Consistent marginals for a spin-½ Heisenberg strip with three sites, one square and one hexagon per cell

Each cell n ∈ ℤ has spins aₙ, bₙ and cₙ of length ½ (ħ = 1), and

H = Σₙ [aₙ·bₙ + bₙ·cₙ + aₙ·bₙ₊₁ + bₙ·cₙ₊₁ + cₙ·aₙ₊₂].

Bound the ground-state energy per cell, e, by requiring a cluster's density matrix to look translation invariant.

Gaps and percentages come from the printed, rounded numbers, unless stated otherwise.

On the consecutive sites a₁, b₁, c₁, a₂, b₂, c₂, a₃ (written a₁…a₃), sharing each term equally among its copies gives

K = (1/2) (a₁·b₁ + a₂·b₂ + b₁·c₁ + b₂·c₂) + a₁·b₂ + b₁·c₂ + c₁·a₃,

whose translates add up to H. The sectors of K begin at −2.44861 for total spin ½ (14 multiplets), −1.624 for 3/2 (14), −0.425 for 5/2 (6) and 1.25 for 7/2 (1). So e ≥ −2.4487 (bounds are verified and rounded outwards). Averaged over translations, the true state has the same reduced density matrix (marginal) on a₁…a₂ and a₂…a₃, and minimizing ⟨K⟩ under that condition raises the bound to −2.3899. To see what matters, each row below requires one more operator to have the same mean on all its copies in the cluster. Each was picked for its gain and simplicity, from up to 13 tried at that step. Any last rows that gained almost nothing are left out.

operator | copies' means in the previous optimal density matrix | e ≥ | part of the full gain so far | lost if only this row is dropped (from unrounded values)
aₙ·aₙ₊₁ | 0.17, −0.03 | −2.4186 | 51% | 1%
aₙ·bₙ | −0.25, −0.11 | −2.3991 | 84% | 2%
bₙ·cₙ | −0.108, −0.171 | −2.3941 | 93% | 6%
cₙ·aₙ₊₁ | −0.130, −0.137 | −2.3917 | 97% | 4%

The multipliers of these conditions add terms that cancel between translates. Rounded, they give the certificate

K′ = a₁·b₁ + 1.3 b₁·c₁ − 0.3 b₂·c₂ + a₁·b₂ + b₁·c₂ + c₁·a₃ − 0.4 a₁·a₂ + 0.4 a₂·a₃ + 0.6 c₁·a₂ − 0.6 c₂·a₃.

The sectors of K′ begin at −2.3947 for total spin ½, −2.107 for 3/2, −1.161 for 5/2 and 1.25 for 7/2. So e ≥ −2.3947. The last row's −2.3917 uses the multipliers before rounding, and the full −2.3899 uses all the conditions, in separate certificates.

Matrix-product states of bond dimension χ give e ≤ −1.163 (χ = 2), −1.311 (χ = 4), −1.477 (χ = 8), −1.622 (χ = 16) and −1.655 (χ = 32). The best product state found has −1.140, so the correlation energy is about 0.515. The table's three lower bounds impose no condition, equal means for the terms of H, and equal marginals. The gap from the third to −1.655 is given relative to the correlation energy.

best cluster tried of each length | states | no condition | terms of H | marginals | gap | time
a₁…a₃ | 128 | −2.4487 | −2.430 | −2.3899 | 143% | 0.06 s
a₁…b₃ | 256 | −2.420 | −2.391 | −2.388 | 142% | 0.1 s
a₁…c₃ | 512 | −2.222 | −2.025 | −1.972 | 62% | 0.1 s
a₁…a₄ | 1024 | −2.086 | −1.949 | −1.871 | 42% | 0.2 s
a₁…b₄ | 2048 | −2.000 | −1.883 | −1.806 | 29% | 0.8 s
a₁…c₄ | 4096 | −1.946 | −1.850 | −1.796 | 27% | 9 s

Hence −1.796 ≤ e ≤ −1.655. The lower bound comes from the marginals on a₁…c₄, by a separate certificate that is not printed. On a₁…c₄, operators outside H close 28% of the gap left at −1.850.

uncertified mean | optimum on 7 spins | on 12 | trial state
aₙ·bₙ | −0.143 | −0.274 | −0.302
bₙ·cₙ | −0.143 | −0.274 | −0.302
aₙ·bₙ₊₁ | −0.701 | −0.390 | −0.328
bₙ·cₙ₊₁ | −0.701 | −0.390 | −0.328
cₙ·aₙ₊₂ | −0.702 | −0.467 | −0.396
aₙ·aₙ₊₁ | 0.115 | 0.125 | 0.123
cₙ·aₙ₊₁ | −0.136 | −0.104 | −0.100

The optimum has entropy 1.00 bits on a₁…a₃ but 3.72 on a₁…a₂, a drop that no translation-invariant state can have. On a₁…c₄ the drop is 0.86 bits.